Intermediate Hamiltonians for the Hellmann pseudopotential in two dimensions

In the continuum in two dimensions, H = −½∇² + V(r) in atomic units, with V(r) = −1/r + 5e^(−0.1r)/r. Bound the lowest level E with m = 0 and with |m| = 1, by splitting off a solvable Coulomb Hamiltonian H₀ and projecting the rest on N functions. Errors, in brackets, are relative to the binding energy.

Bounds are rounded outwards (lower ones down, upper ones up), and the Sturmians' κ and Z in the safe direction. Errors come from the printed numbers.

Write H = H₀ + W with W > 0. By Cauchy–Schwarz, W ≥ Σ|i⟩(B⁻¹)ᵢⱼ⟨j| for any N functions, where Bᵢⱼ = ⟨i|1/W|j⟩. Bazley takes H₀'s lowest eigenstates, so the levels are bounded below by those of an N×N matrix, but capped at the first level of H₀ that is left out. Ritz's upper bound uses ⟨i|W|j⟩ in place of B⁻¹. Integrals and eigenvalues are enclosed in interval arithmetic, and errors are measured from the middle of a validated node count's interval. The tables give that matrix's lowest eigenvalue, the cap, and the resulting bounds.

For m = 0, −0.020947369 < E < −0.020947368, and the next level is between −0.014901 and −0.014900. The base potential −1.05/r leaves W = 0.05/r + 5e^(−0.1r)/r. H₀'s levels begin −2.205, −0.245 and −0.0882, and its first two reduced radial functions are √r e^(−21r/10) and (1 − 7r/5)√r e^(−7r/10). In the first, ⟨1/W⟩ ≈ 0.1012874, whose inverse 9.87290 replaces ⟨W⟩ = 89103/4300 ≈ 20.7216. For N = 2, with normalized functions, B ≈ [[0.1012874, −0.03785810], [−0.03785810, 0.9904165]] and B⁻¹ ≈ [[10.0160, 0.382856], [0.382856, 1.02431]].
N | matrix's lowest | cap | lower | Ritz | lower, next level
1 | 7.668 | −0.245 | −0.245 (1070%) | 18.6 (88900%) | −0.245 (1540%)
2 | 0.7585 | −0.0882 | −0.0882 (321%) | 1.15 (5590%) | −0.0882 (492%)
3 | 0.0987 | −0.045 | −0.0450 (115%) | 0.184 (978%) | −0.0450 (202%)
4 | −0.01027 | −49/1800 | −0.0273 (30%) | 0.0110 (153%) | −0.0273 (83%)
6 | −0.021146 | −441/33800 | −0.02115 (0.97%) | −0.02083 (0.56%) | −0.01574 (5.6%)
The cap sets the lower bound on E at N = 1, 2, 3 and 4.

The deeper base −1.2/r, tuned for N = 6, has the levels −2.88, −0.32 and −0.1152. In its lowest state, ⟨1/W⟩ ≈ 0.0851343, whose inverse 11.7461 replaces ⟨W⟩ = 29976/1225 ≈ 24.4702. For N = 2, with normalized functions, B ≈ [[0.0851343, −0.0311446], [−0.0311446, 0.788626]] and B⁻¹ ≈ [[11.9183, 0.470682], [0.470682, 1.28662]].
N | matrix's lowest | cap | lower | Ritz | lower, next level
1 | 8.866 | −0.32 | −0.320 (1430%) | 21.6 (103000%) | −0.320 (2050%)
2 | 0.9393 | −0.1152 | −0.1152 (450%) | 1.38 (6690%) | −0.116 (678%)
3 | 0.1491 | −72/1225 | −0.0588 (181%) | 0.245 (1270%) | −0.0588 (295%)
4 | 0.00306 | −8/225 | −0.0356 (70%) | 0.0286 (237%) | −0.0356 (139%)
6 | −0.020947652 | −72/4225 | −0.02094766 (0.0014%) | −0.02094676 (0.0029%) | −0.0171 (15%)
The cap sets the lower bound on E at N = 1, 2, 3 and 4.

Bound Coulomb states are not complete, but the Sturmians Sₙ, which are √r e^(−κr) times Laguerre polynomials orthonormal in the weight 1/r, are. With a base −Z/r, they make H₀ + ½κ² diagonal, with entries κ(n + 0.5) − Z for n = 0, 1, …. Projecting W on Sₙ/r then proves E ≥ −½κ² if that diagonal plus B⁻¹ is positive, and no omitted entry is negative. Any Z ≥ 1 keeps W positive, and Z is taken about as large as the omitted entries allow. The Ritz column uses its own κ, at which −½κ² is its result. For N = 1, κ = 0.7 and Z = 1.05 give the entries −0.7 and 0, and B⁻¹ ≈ 4.69315 lifts the first to 4.0. For N = 2, κ = 0.42 and Z = 1.05 give the entries −0.84, −0.42 and 0. Then B ≈ [[0.224433, −0.0298760], [−0.0298760, 0.291982]], and the sum [[3.67720, 0.462206], [0.462206, 3.05216]] has determinant 11.
N | κ | Z | lower | Sturmian Ritz | time
1 | 0.7 | 1.05 | −0.245 (1070%) | none found | 30 ms
2 | 0.42 | 1.05 | −0.0882 (321%) | −0.0028 (87%) | 0.1 s
3 | 0.3 | 1.05 | −0.0450 (115%) | −0.0095 (55%) | 0.2 s
4 | 0.234 | 1.05 | −0.0274 (31%) | −0.0160 (24%) | 0.3 s
6 | 0.204696 | 1.33 | −0.0209503 (0.014%) | −0.020912 (0.17%) | 0.6 s
From below, these Sturmians don't beat the best result with six bound states.

For |m| = 1, −0.020489293 < E < −0.020489292, and the next level is between −0.014591 and −0.014590. With the base −1.05/r, H₀'s levels begin −0.245, −0.0882 and −0.045, and its first two reduced radial functions are r^(3/2) e^(−7r/10) and (1 − 7r/25)r^(3/2) e^(−21r/50). In the first, ⟨1/W⟩ ≈ 0.815561, whose inverse 1.22615 replaces ⟨W⟩ = 77777/40500 ≈ 1.92042. For N = 2, with normalized functions, B ≈ [[0.815561, −0.489394], [−0.489394, 4.73063]] and B⁻¹ ≈ [[1.30731, 0.135244], [0.135244, 0.225380]].
N | matrix's lowest | cap | lower | Ritz | lower, next level
1 | 0.981 | −0.0882 | −0.0882 (330%) | 1.68 (8300%) | −0.0882 (505%)
2 | 0.1178 | −0.045 | −0.0450 (120%) | 0.222 (1180%) | −0.0450 (208%)
3 | −0.00770 | −49/1800 | −0.0273 (33%) | 0.0167 (182%) | −0.0273 (87%)
4 | −0.021177 | −441/24200 | −0.02118 (3.4%) | −0.0180 (12%) | −0.0183 (25%)
6 | −0.0205738 | −0.0098 | −0.020574 (0.41%) | −0.020454 (0.17%) | −0.01501 (2.9%)
The cap sets the lower bound on E at N = 1, 2 and 3.

The deeper base −1.5/r, tuned for N = 6, has the levels −0.5, −0.18 and −9/98. In its lowest state, ⟨1/W⟩ ≈ 0.4571439, whose inverse 2.18750 replaces ⟨W⟩ = 89261/27783 ≈ 3.21279. For N = 2, with normalized functions, B ≈ [[0.457144, −0.229684], [−0.229684, 2.02997]] and B⁻¹ ≈ [[2.31935, 0.262426], [0.262426, 0.522311]].
N | matrix's lowest | cap | lower | Ritz | lower, next level
1 | 1.687 | −0.18 | −0.180 (779%) | 2.72 (13400%) | −0.180 (1130%)
2 | 0.2971 | −9/98 | −0.0919 (349%) | 0.443 (2260%) | −0.0919 (530%)
3 | 0.04394 | −1/18 | −0.0556 (171%) | 0.084 (510%) | −0.0556 (281%)
4 | −0.01100 | −9/242 | −0.0372 (82%) | −0.0014 (93%) | −0.0372 (155%)
6 | −0.02049067 | −0.02 | −0.0204907 (0.0069%) | −0.0204820 (0.036%) | −0.0200 (37%)
The cap sets the lower bound on E at N = 1, 2, 3 and 4.

With Sturmians, the entries are κ(n + 1.5) − Z. For N = 1, κ = 0.42 and Z = 1.05 give the entries −0.42 and 0, and B⁻¹ ≈ 3.47122 lifts the first to 3.1. For N = 2, κ = 0.3 and Z = 1.05 give the entries −0.6, −0.3 and 0. Then B ≈ [[0.3390049, −0.1141343], [−0.1141343, 0.5199133]], and the sum [[2.58523, 0.699239], [0.699239, 1.77690]] has determinant 4.1.
N | κ | Z | lower | Sturmian Ritz | time
1 | 0.42 | 1.05 | −0.0882 (330%) | −0.0020 (90%) | 50 ms
2 | 0.3 | 1.05 | −0.0450 (120%) | −0.0084 (59%) | 0.2 s
3 | 0.234 | 1.05 | −0.0274 (34%) | −0.0151 (26%) | 0.3 s
4 | 0.20255 | 1.11 | −0.020514 (0.12%) | −0.0192 (6.3%) | 0.4 s
6 | 0.2024329 | 1.51 | −0.02048954 (0.0012%) | −0.020478 (0.055%) | 0.6 s
From below, six Sturmians beat the best result with six bound states.